The magnetization curve of the spin-(1, ½, ½, ½, 1) Heisenberg chain of linked pentagons

Each cell n ∈ ℤ has spins aₙ, bₙ, cₙ, dₙ and fₙ of lengths 1, ½, ½, ½ and 1 (ħ = 1), and

H = H₀ − h Sᶻ_total, with H₀ = Σₙ [aₙ·bₙ + bₙ·dₙ + dₙ·fₙ + aₙ·cₙ + cₙ·fₙ + 2 fₙ·aₙ₊₁].

Bound M, the ground state's Sᶻ per cell, for h ≥ 0.

Bounds on energies, M and h are rounded outwards (lower ones down, upper ones up). Widths come from the printed bounds.

Let e(h) be the ground-state energy per cell. At h = 3, the translates of

K = a₁·b₁ + b₁·d₁ + d₁·f₁ + a₁·c₁ + c₁·f₁ + 2 f₁·a₂ − aᶻ₁ − 2 aᶻ₂ − 3 bᶻ₁ − 3 cᶻ₁ − 3 dᶻ₁ − 3 fᶻ₁

add up to H. The lowest sectors of K begin at −8.861 for total Sᶻ = ½ (48 states), −9.036 for 3/2 (35), −8.945 for 5/2 (18) and −8.410 for 7/2 (6). So e(3) ≥ −9.036.

Below, L ≤ e comes in the same way from clusters of up to eight spins, with the best added operator that cancels between translates. These are separate certificates, which are not printed, and L(3) = −8.855 improves on the bound from K. A matrix-product state with ⟨H₀⟩ ≤ ε and magnetization m (both rounded safely) gives e ≤ U = ε − hm, rounded up. Reversing all spins shows that M ≥ 0 for h > 0. A ground state at h is a trial state at h′, so (h′ − h)M ≤ U(h) − L(h′), and the best h′ on each side gives the last column. A cluster certificate proves M = 3.5 for h > 5.407.

h | ε | m | U | L | proved M
0 | −5.7463 | 0 | −5.7463 | −5.898 | within ±0.47
0.5 | −5.5881 | 0.5 | −5.8381 | −5.981 | 0 to 0.75
1 | −5.5881 | 0.5 | −6.0881 | −6.209 | 0.21 to 1.06
1.5 | −4.3539 | 1.4731 | −6.5635 | −6.616 | 0.70 to 1.52
2 | −4.3135 | 1.5 | −7.3135 | −7.332 | 1.39 to 1.54
2.5 | −4.3135 | 1.5 | −8.0635 | −8.081 | 1.46 to 1.59
3 | −4.3135 | 1.5 | −8.8135 | −8.855 | 1.48 to 1.97
3.5 | −1.5321 | 2.3547 | −9.7735 | −9.798 | 1.83 to 2.51
4 | −1.0215 | 2.5 | −11.0215 | −11.03 | 2.447 to 2.515
4.5 | −1.0215 | 2.5 | −12.2715 | −12.2786 | 2.483 to 2.535
5 | −1.0215 | 2.5 | −13.5215 | −13.539 | 2.49 to 2.96
5.5 | 4.25 | 3.5 | −15 | −15 | 3.5

The trial states stay at m ≈ 1/2 (1/7 of saturation) from h = 0.5 to 1, but with U − L up to 0.1429 there, M is held only loosely. The trial state at h = 0.5 has, averaged over n, ⟨aᶻₙ⟩ = 0.040, ⟨bᶻₙ⟩ = 0.162, ⟨cᶻₙ⟩ = 0.096, ⟨dᶻₙ⟩ = 0.163, ⟨fᶻₙ⟩ = 0.040, ⟨aₙ·bₙ⟩ = −0.468, ⟨bₙ·dₙ⟩ = −0.317, ⟨dₙ·fₙ⟩ = −0.468, ⟨aₙ·cₙ⟩ = −0.517, ⟨cₙ·fₙ⟩ = −0.517 and ⟨fₙ·aₙ₊₁⟩ = −1.651.

The trial energy −4.3135 − 1.5h exceeds L(1.5) by at most 0.0525 and L(3) by at most 0.0415, so 1.5 − 0.0525/(h − 1.5) ≤ M ≤ 1.5 + 0.0415/(3 − h) in between. For 2.25 ≤ h ≤ 2.75, this keeps M within 1.43 to 1.67, where 3/2 is 3/7 of saturation. The trial state at h = 2 has, averaged over n, ⟨aᶻₙ⟩ = 0.105, ⟨bᶻₙ⟩ = 0.440, ⟨cᶻₙ⟩ = 0.410, ⟨dᶻₙ⟩ = 0.440, ⟨fᶻₙ⟩ = 0.105, ⟨aₙ·bₙ⟩ = −0.255, ⟨bₙ·dₙ⟩ = 0.183, ⟨dₙ·fₙ⟩ = −0.255, ⟨aₙ·cₙ⟩ = −0.225, ⟨cₙ·fₙ⟩ = −0.225 and ⟨fₙ·aₙ₊₁⟩ = −1.768.

The trial energy −1.0215 − 2.5h exceeds L(4) by at most 0.0085 and L(5) by at most 0.0175, so 2.5 − 0.0085/(h − 4) ≤ M ≤ 2.5 + 0.0175/(5 − h) in between. For 4.25 ≤ h ≤ 4.75, this keeps M within 2.46 to 2.57, where 5/2 is 5/7 of saturation. The trial state at h = 4 has, averaged over n, ⟨aᶻₙ⟩ = 0.534, ⟨bᶻₙ⟩ = 0.483, ⟨cᶻₙ⟩ = 0.465, ⟨dᶻₙ⟩ = 0.483, ⟨fᶻₙ⟩ = 0.534, ⟨aₙ·bₙ⟩ = 0.127, ⟨bₙ·dₙ⟩ = 0.232, ⟨dₙ·fₙ⟩ = 0.127, ⟨aₙ·cₙ⟩ = 0.106, ⟨cₙ·fₙ⟩ = 0.106 and ⟨fₙ·aₙ₊₁⟩ = −0.860.

At h = 2.5, the rows 2 and 3 give (−7.332 + 8.0635)/0.5 ≤ M ≤ (−8.0635 + 8.855)/0.5. That interval depends on the cluster (a run of sites in the order a₁, b₁, c₁, d₁, f₁, a₂, …) as follows. The row a₁…a₂ beats the −9.036 of K on the same cluster, because K has only simple weights and no other added operator.

best of up to three clusters of each length, by the sum of both L | L(2) | L(3) | M(2.5) | width, as a part of saturation | time
a₁…a₂ | −7.671 | −8.942 | 0.78 to 1.76 | 28% | 0.4 s
b₁…c₂ | −7.364 | −8.972 | 1.39 to 1.82 | 12% | 0.4 s
first table (up to 8 spins) | −7.332 | −8.855 | 1.46 to 1.59 | 3.7% | 4 s

The rounded table can't prove an exactly flat plateau, but it limits how wide one can be. A state of magnetization M has ⟨H₀⟩ ≥ L + hM for every row of the first table. To be a ground state it must lie at or below every trial energy, which is possible only between the fields listed here for chosen values of M.

M | ⟨H₀⟩ ≥ | lowest h | highest h
1/2 | −5.709 | (−5.709 + 5.7463)/0.5 ≥ 0.07 | (−4.3539 + 5.709)/(1.4731 − 0.5) ≤ 1.40
3/2 | −4.331 | (−4.331 + 5.5881)/(1.5 − 0.5) ≥ 1.25 | (−1.5321 + 4.331)/(2.3547 − 1.5) ≤ 3.28
5/2 | −1.0286 | (−1.0286 + 1.5321)/(2.5 − 2.3547) ≥ 3.46 | (4.25 + 1.0286)/(3.5 − 2.5) ≤ 5.28